Stark shift of benzonitrile at 3 kV/cm

Treat benzonitrile (SMILES N#Cc1ccccc1) as a rigid rotor with principal axes a, b and c, ignoring nuclear spin. Its calculated dipole (B3LYP/def2-SVPD) is 4.71 D along the a axis. With no angular momentum about the field, a state is a function of the field's direction n = (x, y, z) in the frame (a, b, c). In GHz, with its rounded rotational constants, a coupling of 0.5034 per D·kV/cm and L = −i n×∇ on the unit sphere,

H = 5.63 L_x² + 1.54 L_y² + 1.21 L_z² − 7.11x.

Bound its lowest eigenvalue E, and how well 3 kV/cm orients the dipole. All claims are about this model, not about experiment.

Bounds, including derived ones and any figure marked "at least", are rounded outwards (lower ones down, upper ones up). Gaps and percentages come from the printed bounds.

The field term alone gives E ≥ −7.11. To use the kinetic energy, take Barta's bound E ≥ min Hψ/ψ with ψ = exp(k·n). The linear part of this local energy is (2.75k_x − 7.11)x, when k_y = k_z = 0, and the rest is −5.63(n×k)_x² − 1.54(n×k)_y² − 1.21(n×k)_z². Cancelling the linear part, with k ≈ (2.59, 0, 0), proves E ≥ −10.30, worse than before. The better choice k = (1.3, 0, 0) has

Hψ/ψ ≈ −3.535x − 2.0449y² − 2.6026z².

Add 2.603(x² + y² + z² − 1), which is zero, and complete the squares:

2.603(x − 0.679)² + 0.5581y² + 0.0004z² − 3.8032.

Done in exact fractions, this gives E ≥ −3.804.

From above, k = (1.56, 0, 0) has |⟨n⟩| = coth 2|k| − 1/(2|k|) = 0.683395, with |k| = 1.56000, and energy (0.683395/1.56000)(1.375·1.56² − 7.11·1.56). Hence E ≤ −3.393.

For a convergent ladder, keep the spherical harmonics up to J, and within the rest replace the field term by its minimum, −7.11. That lowers H and leaves only shell J + 1 coupled; higher shells lie above 1.21(J + 2)(J + 3) − 7.11. At J = 0 the coupled levels solve E = −7.11²/[3(−4.360 − E)], the rest of shell 1 lies at −0.270 and 0.060, and the bound is the least of all these.

J | lower | Ritz (upper) | gap/|E| | time
0 | −6.9 | 0 | 202% | 5 ms
1 | −4.1 | −2.9 | 35% | 6 ms
2 | −3.430 | −3.386 | 1.3% | 6 ms
3 | −3.41385 | −3.41303 | 0.024% | 7 ms
4 | −3.4136584 | −3.4136512 | 0.00021% | 10 ms
5 | −3.4136573 | −3.4136571 | 5.9×10⁻⁶% | 10 ms

So the exponentials miss E by 11% from below and 0.61% from above, and the ladder passes them at J = 2 and J = 3. Second-order perturbation theory, −(7.11²/2.75)/3 = −6.13, is too low by at least 2.7. Harmonic libration about the field, with quanta 4.148 and 4.680, gives half their sum less 7.11, or −2.696, too high by at least 0.71.

E is concave in the field, and its slope against the relative field is −7.11⟨cos⟩, for the angle between dipole and field. At 2.97 and 3.03 kV/cm it is at least −3.365 and −3.46244, against at most −3.41365 midway. So (−3.365 + 3.41365)/0.01 ≤ 7.11⟨cos⟩ ≤ (−3.41365 + 3.46244)/0.01, and for benzonitrile ⟨cos⟩ lies in [0.6842, 0.6863]. The next eigenvalue of this H, 2.75 above E without a field, lies in [3.617560, 3.617563] by the last row's matrices, which is 7.03121 to 7.03123 above it.

Gaps and ratios use the printed bounds unless stated. Intermediate decimals and uncertified values are each rounded from full precision. The comparisons with E use the table's best bounds, which are tighter than the worked exponentials'.